Pairing of 7 active electrons in Hückel levels of a truncated icosahedron: quasi-spin bounds

Above a frozen core, the model keeps three levels (h_u, t_1u, t_1g) at ε = 0, 0.76, 1 (in model units), with room for 5, 3, 3 time-reversed pairs. Of the 7 electrons, one in t_1u stays unpaired (seniority 1), and its fixed energy 0.76 is left out. With p_j pairs in level j, and S₊ = Σ S_j₊ creating a pair in any state,
H = 1.52 p₂ + 2 p₃ − G S₊S₋, G = 0.25.
Bound the lowest energy E in this sector.

Bounds are rounded outwards (lower ones down, upper ones up), and the terms that go into them to the safe side. Gaps come from the printed numbers, unless stated otherwise.

Blocking leaves Ω = 5, 2, 3 places for 3 pairs. The levels are quasi-spins 5/2, 1, 3/2, with S_j₊S_j₋ = p_j(Ω_j − p_j + 1). The Fermi sea p = (3, 0, 0) gives E ≤ 0 − 0.25·(3·3) = −2.25. The total quasi-spin is ≤ 5, so its Casimir gives S₊S₋ ≤ 3·8 = 24 and E ≥ 0 − 0.25·24 = −6. The state φ that attains 24 fills each level to 3/10, and has energy (3/10)·9.04 − 6 ≤ −3.288.

Schur complement. The state φ draws 3 of 10 places without replacement, so its energy variance is (3·7/9)·[16.6208/10 − (9.04/10)²] ≤ 1.9714. Orthogonal to φ the quasi-spin is ≤ 4, so S₊S₋ ≤ 2·7 and H ≥ 0 − 0.25·14 = −3.5. The lower root of (−3.288 − E)(−3.5 − E) = 1.9714 gives E ≥ −4.803.

Cauchy–Schwarz. With weights w = 0.559, 0.195, 0.246 of sum 1, S₊S₋ ≤ Σ S_j₊S_j₋/w_j, so H ≥ Σ f_j(p_j) with convex f_j:
f₁ = −(0.25/0.559) p(6 − p), increments −2.236, −1.342, −0.447, 0.447, 1.342
f₂ = 1.52 p − (0.25/0.195) p(3 − p), increments −1.044, 1.520
f₃ = 2 p − (0.25/0.246) p(4 − p), increments −1.049, 0.984, 3.016
The 3 smallest increments end at −1.049 (next: −1.044) and give p = (2, 0, 1), so E ≥ −3.5779 + 0 − 1.0488 ≥ −4.627.

Barta. No off-diagonal element of H is positive, so E is at least the least local energy Hψ/ψ of any ψ > 0. With the amplitude Π x_j^p_j on each placement of the 3 pairs, Hψ/ψ = Σ 2ε_j p_j − G[3 + (Σ p_j/x_j)(Σ (Ω_j − p_j) x_j)]. For x = 1, 0.554, 0.486, the five lowest of the 9 fillings p and the highest are
(0, 0, 3): 6 − 0.25·(3 + 6.17284·6.108) ≥ −4.176
(3, 0, 0): 0 − 0.25·(3 + 3·4.566) ≥ −4.175
(0, 2, 1): 5.04 − 0.25·(3 + 5.66773·5.972) ≥ −4.172
(0, 1, 2): 5.52 − 0.25·(3 + 5.9203·6.04) ≥ −4.170
(1, 2, 0): 3.04 − 0.25·(3 + 4.6102·5.458) ≥ −4.001
(2, 0, 1): 2 − 0.25·(3 + 4.0577·5.08) ≥ −3.904
So E ≥ −4.176.

Two-level pieces. Write H as a sum of two pieces, each with one step of the spectrum and a share of G, so that E is at least the sum of their minima. With q pairs above level k, a piece is tridiagonal in q, for two quasi-spins that Perron–Frobenius makes maximal.
k | piece | quasi-spins | q | lowest ≥
1 | 1.52 q − 0.205 S₊S₋ | 5/2, 5/2 | 0 to 3 | −3.2746
2 | 0.48 q − 0.045 S₊S₋ | 7/2, 3/2 | 0 to 3 | −0.8362
Piece 1 has diagonal (−1.845, −1.145, 0.375, 2.715) and off-diagonal −0.205·(√45, 8, √45). Shifted by 3.2746, its pivots are 1.43, 0.807, 0.316, 0.0011 > 0.
Piece 2 has diagonal (−0.675, −0.195, 0.465, 1.305) and off-diagonal −0.045·(√45, √48, √21). Shifted by 0.8362, its pivots are 0.161, 0.0759, 0.0207, 0.088 > 0.
Summing both, E ≥ −4.111.

The projected BCS state (S₁₊ + 0.53 S₂₊ + 0.46 S₃₊)³|blocked⟩/3! has a squared norm of about 25.0, the t³ coefficient of (1 + t)⁵ (1 + 0.2809 t)² (1 + 0.2116 t)³. It has ⟨p⟩ ≈ 2.28, 0.335, 0.389 and, from unrounded values, Σ 2ε_j⟨p_j⟩ ≤ 1.28751 and ⟨S₊S₋⟩ ≥ 21.29476, so E ≤ 1.28751 − 0.25·21.29476 ≤ −4.0361. Barta's least and greatest local energies Hψ/ψ for a converged ψ > 0 (9 components, 10 ms) give −4.0373 ≤ E ≤ −4.0372, with ⟨p⟩ ≈ 2.28, 0.338, 0.384. That upper bound is a gain of 1.7872 on the sea, of which this projected state misses 0.062%.

The column G = 0.25 gives the gap from each lower bound above to −4.0372, as a share of that gain. The other two use their own gains, and retuned, unrounded bounds.
method | G = 0.0625 | G = 0.25 | G = 1 | time
Casimir | 736% | 110% | 20% | <1 ms
Schur | 808% | 43% | 0.52% | <1 ms
Cauchy–Schwarz | 1.7% | 33% | 33% | 40 ms
Barta | 42% | 7.8% | 0.42% | 10 ms
two-level pieces | 19% | 4.1% | 0.20% | 9 ms